Choosing moments to bound the energy of a C₁₂H₈ hydrocarbon with three pentagons in the Hubbard model

The molecule is C₁₂H₈, with the SMILES C=C1C2=CC=CC2=C2C=CC=C12. Its 12 carbons, numbered in that order, have one π orbital each, and the 14 bonds are 1–2–…–12, 2–12, 3–7 and 8–12. The Hamiltonian is H = −Σ tᵢⱼhᵢⱼ + U Σ nᵢ↑nᵢ↓, where hᵢⱼ = Σσ (c†ᵢσ cⱼσ + h.c.) hops along a bond. The hopping tᵢⱼ is 1.1 on 1–2, 3–4, 5–6, 7–8, 9–10 and 11–12, and 0.9 on the other bonds, with U = 1.5.

E₀ is the lowest energy of this finite lattice model with 12 π electrons. Which of 10 families of constraints raise a lower bound on it most cheaply?

Bounds are rounded outwards (lower ones down, upper ones up). Unless stated otherwise, gaps and percentages come from the printed numbers.

The Hückel levels are −2.467, −1.839, −1.482, −0.981, −0.738, −0.489, −0.033, 0.752, 1.496, 1.638, 2.070 and 2.073, so 12 free electrons close a shell below a gap of 0.456, at a total of −15.99. With the interaction, the best determinant found gives E₀ ≤ −11.479, and a Lanczos vector of spin 0 over 853,776 determinants gives E₀ ≤ −12.004. Their difference, 0.525, serves as the correlation energy.

A ground state makes the matrix ⟨A†B⟩ positive semidefinite for A, B in any list of operators, and has ⟨A†(Σnᵢ − 12)⟩ = 0, so the least ⟨H⟩ under these conditions is a lower bound. The first list has 1, cᵢσ, nᵢ, nᵢ↑nᵢ↓, cᵢ↑cᵢ↓, the spins Sᵢ and their adjoints. Averaging over spin rotations and the symmetry (3↔12, 4↔11, 5↔10, 6↔9, 7↔8) leaves 261 unknown moments, and the bound is −15.901. No state has the optimal moments found. They make atom 2 empty, single and double with probabilities p₀ = 0.000, p₁ = 1.000 and p₂ = 0.000, for which Cauchy–Schwarz limits √(⟨h₁₂⟩² + ⟨h₂₃⟩² + ⟨h₂,₁₂⟩²) to √(8p₁)(√p₀ + √p₂) = 0.00, yet they have √(1.737² + 0.690² + 0.690²) = 1.99.

At atom 2 the equations of motion are
  [c₂↑, H] = −1.1c₁↑ − 0.9c₃↑ − 0.9c₁₂↑ + 1.5n₂↓c₂↑,
  [n₂↓c₂↑, H] = 1.5n₂↓c₂↑ − 1.1(n₂↓c₁↑ − S⁻₂c₁↓ + c†₁↓c₂↑c₂↓) − 0.9(n₂↓c₃↑ − S⁻₂c₃↓ + c†₃↓c₂↑c₂↓) − 0.9(n₂↓c₁₂↑ − S⁻₂c₁₂↓ + c†₁₂↓c₂↑c₂↓).
They suggest some of these 10 candidates, each taken together with adjoints, spin-rotated images and i ↔ j:
- Hubbard operators: nᵢ↓cᵢ↑ on the 12 atoms
- spin-flip hops: c†ᵢ↑cⱼ↓ on the 14 bonds
- triplet pairs: cᵢ↑cⱼ↑ on the 14 bonds
- spin-dressed electrons: Sᶻᵢcⱼ↑ + S⁻ᵢcⱼ↓ on the 14 bonds
- charge-dressed electrons: nᵢcⱼ↑ on the 14 bonds
- exchange operators: Sᵢ·Sⱼ on the 14 bonds
- spin twists: Sᵢ×Sⱼ on the 14 bonds
- distant pair dressings: c†ₖ↓cᵢ↑cᵢ↓ on the 21 pairs i, k two bonds apart
- distant pairs: cᵢσ cₖσ′ on the 21 pairs i, k two bonds apart
- two-site density matrices: ρ ⪰ 0 on the 14 bonds

Each round tries every candidate left. The table gives the share of the remaining gap that it closes, and in brackets the moments that it adds. Of those that close at least 2% and a third of the round's largest share, the best per added moment is kept. A row ends when its family is kept. We stop after six rounds. Figures for sets whose bounds aren't printed use unrounded values.

candidate | round 1 | round 2 | round 3 | round 4 | round 5 | round 6
Hubbard operators | 88% (103) | 81% (80)
spin-flip hops | 6% (183) | 12% (168) | <0.1% (168) | 6% (147) | 4% (216)
triplet pairs | 0% (48) | 0.1% (48) | 0% (48) | 0% (48) | 0% (48) | 0.1% (37)
spin-dressed electrons | 0% (341) | 41% (318) | 61% (458)
charge-dressed electrons | 55% (341) | 28% (318) | 18% (458) | 10% (748) | 10% (748) | 12% (737)
exchange operators | 0% (191) | 0% (191) | 0% (191) | 0% (191) | 0% (180) | 0% (180)
spin twists | 0% (48) | 9% (48) | 0% (48) | 4% (48)
distant pair dressings | 2% (603) | 5% (603) | 9% (792) | 10% (1230) | 9% (1230) | 10% (1230)
distant pairs | 4% (347) | 8% (347) | 0% (326) | 4% (326) | 1% (326) | 0.1% (290)
two-site density matrices | 38% (23)

round | added | moments | largest block | seconds for the kept set | E₀ ≥ | gap/correlation energy
1 | two-site density matrices | 284 | 14 | 0.4 | −14.424 | 461%
2 | Hubbard operators | 364 | 14 | 0.3 | −12.457 | 86%
3 | spin-dressed electrons | 822 | 29 | 1.1 | −12.179 | 33%
4 | spin twists | 870 | 29 | 1 | −12.172 | 32%
5 | spin-flip hops | 1086 | 29 | 2.2 | −12.166 | 31%
6 | charge-dressed electrons | 1823 | 44 | 9.5 | −12.147 | 27%

The spin-dressed electrons work together with the two-site density matrices: they raise the bound by under 0.001 in round 1, but by 0.997 in round 2. Once the Hubbard operators are in, the gain from charge-dressed electrons falls from 0.676 to 0.080. Leaving one family out of the final set multiplies its gap by 1.02 (two-site density matrices), 5.2 (Hubbard operators), 2.6 (spin-dressed electrons), 1.01 (spin twists), 1.05 (spin-flip hops) and 1.13 (charge-dressed electrons).

Here are some uncertified moments of the optima found, beside the symmetry-averaged trial state's. Spin correlations are left out where the energy needn't fix them yet.

moment | round 1 | round 2 | round 6 | trial state
⟨n₁⟩ | 1.000 | 0.985 | 1.004 | 1.024
⟨n₂⟩ | 1.000 | 0.981 | 1.003 | 1.008
⟨n₃⟩ | 1.011 | 1.026 | 1.036 | 1.038
⟨n₄⟩ | 0.989 | 0.994 | 0.994 | 0.996
⟨n₅⟩ | 0.992 | 1.005 | 1.001 | 1.000
⟨n₁↑n₁↓⟩ | 0.070 | 0.125 | 0.161 | 0.188
⟨n₂↑n₂↓⟩ | 0.069 | 0.174 | 0.195 | 0.200
⟨n₃↑n₃↓⟩ | 0.069 | 0.175 | 0.206 | 0.217
⟨n₄↑n₄↓⟩ | 0.058 | 0.147 | 0.172 | 0.188
⟨n₅↑n₅↓⟩ | 0.067 | 0.160 | 0.179 | 0.189
⟨h₁₂⟩ | 1.385 | 1.572 | 1.613 | 1.679
⟨h₂₃⟩ | 0.937 | 0.733 | 0.708 | 0.655
⟨h₃₄⟩ | 1.316 | 1.387 | 1.494 | 1.576
⟨h₃₇⟩ | 0.748 | 0.763 | 0.695 | 0.647
⟨h₄₅⟩ | 1.082 | 0.914 | 0.793 | 0.721
⟨S₁·S₂⟩ | – | – | −0.365 | −0.381
⟨S₂·S₃⟩ | – | – | −0.075 | −0.054
⟨S₃·S₄⟩ | – | – | −0.324 | −0.331
⟨S₃·S₇⟩ | – | – | −0.068 | −0.049

The mean occupations per one-electron orbital, each rounded on its own, are:

level | round 1 | round 2 | round 6 | trial state
−2.467 | 1.997 | 1.987 | 1.984 | 1.979
−1.839 | 1.994 | 1.974 | 1.980 | 1.971
−1.482 | 1.986 | 1.962 | 1.970 | 1.966
−0.981 | 1.991 | 1.902 | 1.937 | 1.952
−0.738 | 1.989 | 1.809 | 1.928 | 1.946
−0.489 | 1.427 | 1.631 | 1.769 | 1.931
−0.033 | 0.543 | 0.589 | 0.245 | 0.080
0.752 | 0.046 | 0.075 | 0.071 | 0.059
1.496 | 0.010 | 0.023 | 0.037 | 0.035
1.638 | 0.002 | 0.020 | 0.033 | 0.032
2.070 | 0.009 | 0.014 | 0.026 | 0.025
2.073 | 0.005 | 0.013 | 0.020 | 0.023

With the multipliers checked in interval arithmetic, the families kept give −12.147 ≤ E₀ ≤ −12.004. For other values of U, here is the bracket with the first list and Hubbard operators, and the share of it that one more family closes.

U | 1 | 2 | 4 | 8 | 16
E₀ ≤ | −13.216 | −10.906 | −7.589 | −4.376 | −2.285
E₀ ≥ | −13.460 | −11.571 | −8.857 | −5.779 | −3.256
spin-flip hops | 0% | 0% | 0% | 0% | 0%
triplet pairs | 0% | 0% | 0% | 0% | 0%
spin-dressed electrons | 61% | 61% | 60% | 63% | 68%
charge-dressed electrons | 20% | 17% | 16% | 18% | 16%
exchange operators | 0% | 0% | 0% | 0% | 0%
spin twists | 0% | 0% | 0% | 0% | 0%
distant pair dressings | 11% | 6% | 2% | 1% | 0.1%
distant pairs | 0% | 0% | 0% | 0% | 0%
two-site density matrices | 0.1% | 0% | 0% | 0% | 0%